Moment hierarchy for the spin-1/2 XYZ model in a field on the square-kagome lattice with the short diagonals of its octagons, J = (1, 1, 1, 1), η = 0.5, Δ = 0.2, h = 1.5

Spins 1/2 with Pauli matrices X, Y, Z sit on the infinite square-kagome lattice with the short diagonals of its octagons. Its 2D cell has six sites (A1, A2, B1 to B4), and B2(1,0) is B2 shifted by (1,0) cells. Each cell's 20 bonds form four symmetry classes:
class 1, J₁ = 1: A1–B1, A1–B2, A1–B3, A1–B4, A2–B1, A2–B2(1,0), A2–B3(1,−1), A2–B4(0,−1) (making a connected net)
class 2, J₂ = 1: B1–B2, B1–B4(0,−1), B2–B3(0,−1), B3–B4 (making squares)
class 3, J₃ = 1: A1–A2, A1–A2(−1,0), A1–A2(0,1), A1–A2(−1,1) (short diagonals, making a connected net)
class 4, J₄ = 1: B1–B2(1,0), B1–B4, B2–B3, B3–B4(−1,0) (short diagonals, making squares)
H = Σ J (XᵢXⱼ + η YᵢYⱼ + Δ ZᵢZⱼ) − h Σ Zᵢ counts each bond once, with η = 0.5, Δ = 0.2 and h = 1.5. Bound the ground-state energy per site, e.

Bounds and proved ranges are rounded outwards (lower ends down, upper ends up), and the levels in the term-by-term sum down. Gaps and percentages come from the printed numbers.

Let x₁, x₂, x₃, x₄ be the means of ⟨XX⟩ over each class, y₁, y₂, y₃, y₄ those of ⟨YY⟩ over each class, z₁, z₂, z₃, z₄ those of ⟨ZZ⟩ over each class and m(A), m(B) those of ⟨Z⟩ over each letter's sites. Then e = (4/3)x₁ + (2/3)x₂ + (2/3)x₃ + (2/3)x₄ + (2/3)y₁ + (1/3)y₂ + (1/3)y₃ + (1/3)y₄ + (4/15)z₁ + (2/15)z₂ + (2/15)z₃ + (2/15)z₄ − 0.5 m(A) − m(B). Let each bond take the field 0.1875 |J| from an A site and 0.25 |J| from a B site. One bond splits into blocks with ZZ = −1 and 1, with levels −0.2 ± √(1.5² + 0.0625²), 0.2 ± √(0.5² + 0.4375²) in class 1; −1.7, 1.3, 0.2 ± √0.5 in classes 2 and 4; −1.7, 1.3, −0.425, 0.825 in class 3. Term by term, e ≥ −(4/3) × 1.7014 − 2 × 1.7 > −5.6686.

Any state bounds e from above. These repeat a unit along the given cell vectors, perhaps with commuting or disjoint gates on top, so that interval arithmetic can evaluate them on the infinite lattice.
optimized unit | repeated by | e ≤
six unentangled spins | (1,0) (0,1) | −2.2112
six spins with 20 commuting gates exp(−iθSᶻSᶻ), one a bond, in local axes | (1,0) (0,1) | −2.2846
one 16-site and one 2-site cluster | (1,1) (1,−2) | −2.2598
one 16-site and one 8-site cluster joined by four 4-site and one 3-site gate | (2,0) (0,2) | −2.2775

The matrix ⟨P†Q⟩ over any list of operators is positive semidefinite in every state. A ground state averaged over symmetries keeps its energy, so entries can be equated under translations and 8 point operations, and many vanish or coincide by spin symmetries and time reversal. Optimizing over the remaining entries, or moments, is a semidefinite program, whose dual certificate is verified in interval arithmetic. Lists are centred on A1 and B1, with 1 included, and reach is the sum of an operator's sites' distances from the centre, in bonds. For example, with A1, B1, A2, B2 as sites 0 to 3, the matrix's real part includes
P \ Q | X₀ | X₁ | X₂ | iZ₀Y₂ | iZ₀Y₃
X₀ | 1 | x₁ | x₃ | y₃ | y₁
X₁ | x₁ | 1 | x₁ | 0 | 0
X₂ | x₃ | x₁ | 1 | −z₃ | 0
iZ₀Y₂ | y₃ | 0 | −z₃ | 1 | ⟨Y₂Y₃⟩
iZ₀Y₃ | y₁ | 0 | 0 | ⟨Y₂Y₃⟩ | 1

rung | operators added (how many at each centre) | moments | e ≥ | relative gap to −2.2846 | seconds
1 | X, Y, Z to reach 1 (27+21); H's own bond strings to reach 1 (24+18) | 112 | −2.5561 | 12% | <0.1
2 | X, Y, Z to reach 2 (87+63); H's own bond strings to reach 2 (48+33) | 622 | −2.4399 | 6.8% | 0.3
3 | other Pauli strings on bonds to reach 2 (96+66) | 1138 | −2.3414 | 2.5% | 0.8
4 | X, Y, Z to reach 3 (183+135); other Pauli strings on bonds to reach 3 (288+210) | 3964 | −2.3089 | 1.1% | 16

Starting from rung 3's −2.3414, each group of operators is either dropped or extended by one shell, and the extensions' gains were used to choose rung 4:
operators | e ≥ if dropped | next reach (how many) | moments | e ≥ if extended
X, Y, Z | −2.4570 | 3 (183+135) | 1932 | −2.3344
H's own bond strings | −2.3419 | 3 (144+105) | 2602 | −2.3312
other Pauli strings on bonds | −2.4399 | 3 (288+210) | 3086 | −2.3110
Dropping X, Y, Z costs most, 0.1156 or 204% of that rung's gap. Of the extensions that were run, that of other Pauli strings on bonds gains most, 0.0304 or 54% of that rung's gap.

Rung 4 raises the −5.6686 found by hand to −2.3089, with a separate certificate that isn't printed. So −2.3089 ≤ e ≤ −2.2846, which is 0.0734 to 0.0977 below the unentangled state's −2.2112. Minimizing and maximizing a mean under rung 3 and e ≤ −2.2846 bounds it too.
symmetry-averaged mean | rung 4, uncertified | best trial state | proved range
x₁ | −0.006 | 0.001 | −0.080 to 0.024
x₂ | −0.870 | −0.894 | −0.968 to −0.652
x₃ | −0.873 | −0.902 | not run
x₄ | −0.870 | −0.894 | not run
y₁ | −0.052 | −0.040 | not run
y₂ | −0.129 | −0.089 | not run
y₃ | −0.141 | −0.091 | not run
y₄ | −0.129 | −0.089 | not run
z₁ | 0.026 | 0.035 | not run
z₂ | −0.037 | −0.015 | not run
z₃ | −0.069 | −0.033 | not run
z₄ | −0.037 | −0.015 | not run
m(A) | 0.227 | 0.231 | not run
m(B) | 0.265 | 0.260 | 0.085 to 0.467
XX on A1–B1(0,1) (2 steps) | 0.002 | not run | −0.055 to 0.087
XX on A1–B1(−1,0) (2 steps) | 0.002 | not run | −0.055 to 0.087
XX on A1–B1(1,0) (3 steps) | −0.002 | not run | −0.180 to 0.123
XX on A1–B1(1,1) (3 steps) | −0.0003 | not run | not run
XX on A1–B1(0,2) (4 steps) | 0.001 | not run | not run

At other values of h, rung 3 and a state with commuting gates, its repeating unit and angles chosen afresh for each row, give these bounds, beside some of the rung's uncertified means:
h | e ≥ | e ≤ | relative gap | m(A) | m(B) | XX on A1–B1(0,1)
0 | −2.1441 | −2.0987 | 2.2% | 0.00 | 0.00 | 0.004
0.5 | −2.1654 | −2.1191 | 2.2% | 0.08 | 0.09 | 0.01
1 | −2.2312 | −2.1808 | 2.3% | 0.16 | 0.18 | 0.01
2 | −2.4971 | −2.4320 | 2.7% | 0.32 | 0.37 | 0.01
2.5 | −2.6950 | −2.6248 | 2.7% | 0.40 | 0.45 | 0.01
3.5 | −3.1992 | −3.1576 | 1.3% | 0.54 | 0.60 | −0.002